Sums of squares for the gap of a qutrit chain with a matrix-product ground state

On an infinite chain with the states |0⟩, |1⟩, |2⟩, Ω has amplitudes ⋯A(s₁)A(s₂)⋯, where
A(0) = [[2,0,0], [0,−1,0], [0,0,2]]
A(1) = [[0,1,0], [0,0,1], [0,0,0]]
A(2) = [[0,0,0], [3,0,0], [0,1,0]]
In H = Σhᵢ, each h = P₁ + P₂ + 2P₃ + 2P₄ + 3P₅ + 3P₆ + P₇ acts on 3 adjacent sites. The P's project on the spans of these vectors:
P₁: |111⟩
P₂: |222⟩
P₃: |012⟩ − |120⟩; |021⟩ − |210⟩; |012⟩ − |021⟩ + 6|102⟩ + 2|120⟩ − 2|201⟩; 9|000⟩ − 8|012⟩ − 23|021⟩ − 8|102⟩ − 8|120⟩ − 22|201⟩ − 24|210⟩
P₄: |001⟩ − |112⟩ − |121⟩; |001⟩ + 2|010⟩ + |211⟩; |100⟩ + 2|112⟩ − |121⟩ − |211⟩; |010⟩ + |100⟩ − 2|112⟩ + |121⟩ − |211⟩
P₅: |122⟩ − |200⟩ + |212⟩; 2|020⟩ + |200⟩ + |221⟩; |002⟩ + 2|122⟩ − |212⟩ − |221⟩; |002⟩ + |020⟩ − 2|122⟩ + |212⟩ − |221⟩
P₆: |011⟩ − |110⟩; |011⟩ + 2|101⟩
P₇: |022⟩ − |220⟩; |022⟩ + 2|202⟩
Bound the bulk gap Δ.

All bounds are rounded outwards (lower ones down, upper ones up). The percentage width comes from the printed bounds.

The entries of A(s₁)A(s₂)A(s₃) give the 3-site states that occur in Ω:
(1,1): 8|000⟩ + 6|012⟩ − 3|102⟩ + 6|120⟩
(1,2): 4|001⟩ − 2|010⟩ + |100⟩ + |112⟩ + 3|121⟩
(1,3): 2|011⟩ − |101⟩ + 2|110⟩
(2,1): 3|002⟩ − 6|020⟩ + 3|122⟩ + 12|200⟩ + 9|212⟩
(2,2): −|000⟩ − |012⟩ − 3|021⟩ + 2|102⟩ − |120⟩ + 6|201⟩ − 3|210⟩
(2,3): |001⟩ − 2|010⟩ + 4|100⟩ + |121⟩ + 3|211⟩
(3,1): 6|022⟩ − 3|202⟩ + 6|220⟩
(3,2): 4|002⟩ − 2|020⟩ + |200⟩ + |212⟩ + 3|221⟩
(3,3): 8|000⟩ + 2|021⟩ − |201⟩ + 2|210⟩
They span 9 of 27 dimensions. Products of length 2 span all 3×3 matrices and 3 sites have exactly 9 zero-energy states. So on any longer stretch those differ only by their end indices, and Ω is the infinite chain's only one.

The transfer map E(X) = ΣA(s)XA(s)ᵀ is [[4,1,0], [9,1,1], [0,1,4]] on X₁₁,X₂₂,X₃₃, [[−2,1], [3,−2]] on X₁₂,X₂₃ (likewise transposed) and 4 on X₁₃ (likewise transposed). From (x + 1)(x − 4)³(x − 6)(x² + 4x + 1)² = 0 its top eigenvalue is λ = 6, with left eigenvector L = diag(9, 2, 1) and right R = diag(1, 2, 1). The next in modulus is 4, so the correlation length is 2.47.

One site has density matrix [[11,0,0], [0,5,0], [0,0,5]]/21. A single mode Σₓe^(ikx)(Oₓ − ⟨O⟩)Ω is orthogonal to Ω, so Δ is at most its energy f/S, where f and S are the Fourier sums over all x of ⟨O₀†HOₓ⟩ and of the connected Cₓ = ⟨O₀†Oₓ⟩. Leaving out each O that repeats a bound:
O | ⟨O⟩ | C₀, C₁, C₂ | f | k | S | Δ ≤
|0⟩⟨0| | 11/21 | 110/441, 5/98, −5/588 | 1.036 + 0.08437 cos k − 0.1688 cos 2k | 0 | 0.3369 | 2.83
|0⟩⟨1| | 0 | 5/21, −5/63, 8/189 | 0.759 + 0.0201 cos k − 0.0230 cos 2k | π | 13/21 | 1.16
|0⟩⟨2| | 0 | 5/21, −5/63, 8/189 | 0.741 + 0.0637 cos k − 0.00842 cos 2k | π | 13/21 | 1.09
|1⟩⟨0| | 0 | 11/21, −5/63, 8/189 | 1.81 + 0.630 cos k − 0.164 cos 2k | π | 19/21 | 1.13
|1⟩⟨2| | 0 | 5/21, 1/42, 1/63 | 0.993 − 0.439 cos k − 0.0954 cos 2k | 0 | 8/21 | 1.21
|2⟩⟨0| | 0 | 11/21, −5/63, 8/189 | 2.022 + 0.6578 cos k − 0.2317 cos 2k | π | 19/21 | 1.26
|2⟩⟨1| | 0 | 5/21, 1/42, 1/63 | 0.839 − 0.163 cos k − 0.205 cos 2k | 0 | 8/21 | 1.24
Optimizing a plane wave of one tensor B that replaces the A's on 1, 2, 3, 4 sites (18, 54, 162, 486 parameters, 1 s) gives Δ ≤ 0.466, 0.424, 0.404, 0.394 at k = 0.

Lower bounds. Let εₘ be the least nonzero level of m consecutive terms with open ends. Terms more than 2 apart commute, so their products are ≥ 0, and ‖h‖ ≤ 3. Squaring the block and adding its translates, as Knabe did, then gives Δ ≥ (mεₘ − 2² × 3)/(m − 2), which no length below makes positive. More flexibly, a semidefinite program makes Σᵢⱼhᵢhⱼ/(m − |i − j|) − γΣhᵢ/m + Y⊗1 − 1⊗Y ≥ 0 on the block, where Y acts on the excited states of m − 1 terms, within each class of strings that they connect. Over all translates Y cancels and only distant products are missing, so H² ≥ γH and Δ ≥ γ.
m | largest matrix | εₘ ≥ | unknowns in Y | γ | seconds
3 | 51 | 0.4394 | 458 | fails (≈ −0.22) | 0.2
4 | 141 | 0.3690 | 4210 | 0.0130 | 18
5 | 393 | 0.3236 | – | not run | 0.5

What mattered at m = 4. Each version of that inequality is limited by a worst block state (uncertified), whose products at distance 0, 1, … add up to about the best γ, in units of its energy. With Y = 0 it has 22, 29, 29, 20% of its energy on successive terms, whereas Y forces equal shares.
version | % of its energy in the leading parts of h | products by distance | γ
Y = 0 | P₃: 38, P₅: 30, P₄: 20, P₆: 8, the rest: 4 | 2.334, −1.434, −1.727, 0.086 | none
no products beyond distance 2 | P₅: 37, P₃: 30, P₄: 21, P₆: 8, the rest: 4 | 2.408, −0.903, −1.664 | none
full | P₅: 36, P₃: 26, P₄: 24, P₆: 10, the rest: 4 | 2.4173, −0.8204, −1.7029, 0.1190 | 0.0130
The best trial state puts 4, ≈0, 14, 56, 1, 25, <1% of its energy in P₁, P₂, P₃, P₄, P₅, P₆, P₇.

So 0.0130 ≤ Δ ≤ 0.394, a width of 97% of the upper bound. A ring of 9 sites has gap 0.243 (uncertified).